Weighted clusters for the spin-1/2 Heisenberg model on the hyperkagome lattice

Spins 1/2 sit on the infinite hyperkagome lattice (corner-sharing triangles in three dimensions). Its 3D cell has six sites (A1 to A6), and A4(0,1,0) is A4 shifted by (0,1,0) cells. Each cell's twelve bonds are equivalent, with J = 1: A1–A2, A1–A3, A1–A4, A1–A5, A2–A4(0,1,0), A2–A5, A2–A6(1,1,0), A3–A4, A3–A5(0,0,1), A3–A6, A4–A6(1,0,0), A5–A6(0,0,−1).
H = Σ J Sᵢ·Sⱼ counts each bond once, with ħ = 1. Bound the ground-state energy per site, e.

Bounds are rounded outwards (lower ones down, upper ones up), and a tiny safety margin can shift even round values. Unless stated otherwise, gaps and percentages come from the printed numbers.

Let c be the mean of ⟨S·S⟩ over the bonds. Then e = 2c. Adding angular momenta shows 3c ≥ −3/4 on a triangle (A1, A2, A5). Multiplying by 2/3 gives e ≥ −0.5000.

Any state bounds e from above. These repeat a unit along the given cell vectors, perhaps with commuting or disjoint gates on top, so that interval arithmetic can evaluate them on the infinite lattice.
optimized unit | repeated by | e ≤
six unentangled spins | (1,0,0) (0,1,0) (0,0,1) | −0.25 + 10⁻⁶
six spins with 12 commuting gates exp(−iθSᶻSᶻ), one a bond, in local axes | (1,0,0) (0,1,0) (0,0,1) | −0.3769
one 12-site cluster | (1,1,0) (1,0,1) (0,1,1) | −0.3795
one 12-site cluster joined by three 4-site gates | (1,1,0) (1,0,1) (0,1,1) | −0.4143

For Anderson's cluster bound, spread one cell's total coupling, 12 for c, over the matching terms in a cluster, to make an operator W. Averaged over its symmetry copies, ⟨W⟩ = 6e in the ground state, so e ≥ λ/6 for its lowest eigenvalue λ. The weights can be tuned, and other terms added with weights that cancel over equivalent places, since neither changes that average. These are six of 46 clusters tried with tuned weights, each the best trade-off of bound and simplicity in its size range, except V, picked as a weaker contrast:
I, a triangle: A1, A2, A5
II, a triangle with four of its six neighbours: A1, A2, A5, A3, A3(0,0,−1), A4, A6(0,0,−1)
III, A1 with its four neighbours and six further sites: A1, A2, A5, A3, A4, A6(0,0,−1), A3(0,0,−1), A6, A5(0,0,1), A6(1,0,0), A2(0,−1,0)
IV, A1 with its four neighbours and eight further sites: A1, A2, A3, A4, A5, A6, A6(1,0,0), A6(0,0,−1), A6(1,1,0), A2(0,−1,0), A3(0,0,−1), A4(0,1,0), A5(0,0,1)
V, A1 with its four neighbours and eight further sites: A1, A2, A3, A4, A5, A6, A6(1,0,0), A6(0,0,−1), A6(1,1,0), A2(−1,−1,0), A3(1,1,0), A4(−1,0,−1), A5(1,0,1)
VI, A1 with its four neighbours and nine further sites: A1, A2, A5, A3, A4, A6(0,0,−1), A3(0,0,−1), A6, A5(0,0,1), A6(1,0,0), A2(0,−1,0), A6(1,1,0), A4(0,1,0), A2(−1,−1,0)

The table has certified lower bounds on e, with the number of free weights in brackets. The gap is from a row's best bound to the best trial state's energy, relative to that energy's magnitude, 0.4143.
cluster | sites | bonds | equal weights | tuned weights | added pair terms | added four-site terms | gap | seconds
I | 3 | 3 | −0.5001 | none free | none free | not run | 21% | <0.1
II | 7 | 9 | −0.5001 | −0.4815 (4) | −0.4780 (6) | −0.4756 (15) | 15% | 0.1
III | 11 | 15 | −0.5001 | −0.4692 (14) | −0.4665 (43) | not run | 13% | 1
IV | 13 | 18 | −0.5001 | −0.4644 (4) | −0.4616 (12) | not run | 11% | 1
V | 13 | 14 | −0.7414 | −0.4980 (3) | −0.4970 (9) | not run | 20% | 2
VI | 14 | 19 | −0.5527 | −0.4643 (18) | −0.4616 (75) | not run | 11% | 36
On IV, tuned weights close 42% of the gap from −0.5001 and added pair terms 3.3%. The 11 sites of III beat the 13 of V by 0.0305.

Number the sites of IV from 1 to 13. Each row's terms share its weight evenly.
for | terms | equal weight | mean in a ground state of that W | tuned weight
c | 1–2, 1–3, 1–4, 1–5 | 8/3 | −0.179 | 5.27
c | 2–5, 3–4 | 4/3 | −0.393 | 2.28
c | 2–9, 3–6, 4–7, 5–8 | 8/3 | −0.071 | 1.72
c | 2–12, 3–13, 4–10, 5–11 | 8/3 | −0.071 | 1.72
c | 6–13, 7–10, 8–11, 9–12 | 8/3 | −0.607 | 1.01
Equal weights let c be −0.607 on 6–13 but −0.071 on the equivalent 2–9. Tuning gives these two terms the weights 0.25 and 0.43, and both means become −0.232 in a mixture of the tuned W's lowest states. For total Sᶻ = 1/2, 3/2, 5/2, 7/2, 9/2, W's lowest levels are −2.7872, −2.7591, −2.7589, −2.2846, −1.5473, and no other sector goes below the least of them. With these rounded weights, interval Cholesky factorization proves W ≥ −2.7873, so e ≥ −0.4646. The table's −0.4644 comes from a separate certificate, with the weights tuned to seven decimals.

That optimum still tells apart operators that the lattice makes equivalent. Added terms equalize the sets (a) and (b) in turn, each the best of up to four tried, using four of the eight further free weights.
set | added terms | mean just before its turn | weight
(a) | S·S on 1–6, 1–7, 1–8, 1–9 | 0.025 | 0.082
(a) | S·S on 2–3, 4–5 | 0.030 | −0.213
(a) | S·S on 2–11, 3–10, 4–13, 5–12 | 0.046 | 0.131
(b) | S·S on 1–10, 1–11, 1–12, 1–13 | 0.028 | 0.082
(b) | S·S on 2–4, 3–5 | 0.028 | −0.213
(b) | S·S on 2–8, 3–7, 4–6, 5–9 | 0.050 | 0.131
The five earlier weights are now 5.184, 2.364, 1.742, 1.742, 0.968. With this rounding, W ≥ −2.7836, so e ≥ −0.4640, a gain of 0.0006. With unrounded weights, the two steps bring 47% and 53% of the gain. The table's −0.4616 comes from a separate certificate, with all twelve free weights tuned to seven decimals.

The best lower bound is the table's entry for IV with added pair terms, whose certificate isn't printed. So −0.4616 ≤ e ≤ −0.4143, which is 0.1643 to 0.2116 below the unentangled state's −0.25. Diagonalizing 18 sites with periods (1,1,−1) (1,0,1) (0,1,1) gives an uncertified −0.4475.